Onsager's bound for 50 ions in an anisotropic harmonic trap

50 classical point ions move in three dimensions: 25 of kind A (charge q = 1), 15 of kind B (charge q = 3) and 10 of kind C (charge q = 8). A pair at distance r has the energy qq′/r, and the trap gives each particle q(x² + 9y² + 16z²)/2. Enclose the lowest energy E₀.

Bounds are rounded outwards (lower ones down, upper ones up), and the balanced spring constants down. Gaps come from the printed bounds, and shares of the gap are rounded so that they add up.

Onsager's idea is to smear each charge over a ball of radius a. By Newton's theorem that can only lower the repulsions, and it adds the self-energy 3q²/(5a). The result is a charged fluid, whose energy is convex in its density, so it can't lie below the fluid's equilibrium.

The fluid. A uniform ellipsoid with charge Q = 150 cancels the trap if its semi-axes have the product 3Q/26 = 225/13 and its depolarizing factors are 1/26, 9/26 and 8/13. The semi-axes X, Y, Z = 8.93436, 1.84019, 1.05273 balance spring constants of 0.99999, 8.99994, 15.99982, just below the true ones, which keeps the bound valid. Its energy is 0.9Q² R_F(X², Y², Z²) = 20250 × 0.284512 ≈ 5761.37, with Carlson's elliptic integral.

Smearing also raises a particle's trap energy by (13/5)qa². The two costs are least at a³ = (3/26)q, when the ball has the fluid's density, and then total 0.9q²/a. The table uses the unrounded a.
kind | a | cost each | cost in all
A | 0.4868 | 1.84867 | 46.22
B | 0.7021 | 11.53618 | 173.04
C | 0.9737 | 59.15751 | 591.58
Subtracting 810.84 gives E₀ ≥ 4950.5.

The best of 300 numerical descents gives 4950.5 ≤ E₀ ≤ 4960.9. Smearing adds 20.79 to each of its second moments Σqx², which the table compares with the fluid's.
axis | fluid's edge | farthest particle | fluid's moment | crystal's | smeared crystal's
x | 8.93 | 7.91 | 2395 | 2367 | 2388
y | 1.84 | 1.53 | 101.6 | 81.85 | 102.6
z | 1.05 | 0.76 | 33.25 | 12.70 | 33.49

Overlapping balls account for 11.1% of the gap (uncertified, from unrounded values): 26 AA pairs within 0.97, the closest at 0.76 (0.6%); 27 AB pairs within 1.19, the closest at 0.98 (0.5%); 39 AC pairs within 1.46, the closest at 1.21 (1.9%); 14 BB pairs within 1.40, the closest at 1.10 (1.8%); 21 BC pairs within 1.68, the closest at 1.32 (3.7%) and 9 CC pairs within 1.95, the closest at 1.64 (2.6%). The rest is the smeared crystal's energy above the fluid's. Relative to the correlation energy, 800.5, by which the crystal undercuts the 5761.37 of the fluid, the gap is 1.3%. Other shapes, each at its best size, do no better:
smearing | lower bound | gap
hollow spheres | 4910.0 | 6.4%
Gaussian clouds | 4923.0 | 4.7%
balls of one radius, 0.851 | 4914.8 | 5.8%

By the virial theorem the trap holds a third of E₀, so in any ground state its energy is between 1650.1 and 1653.7.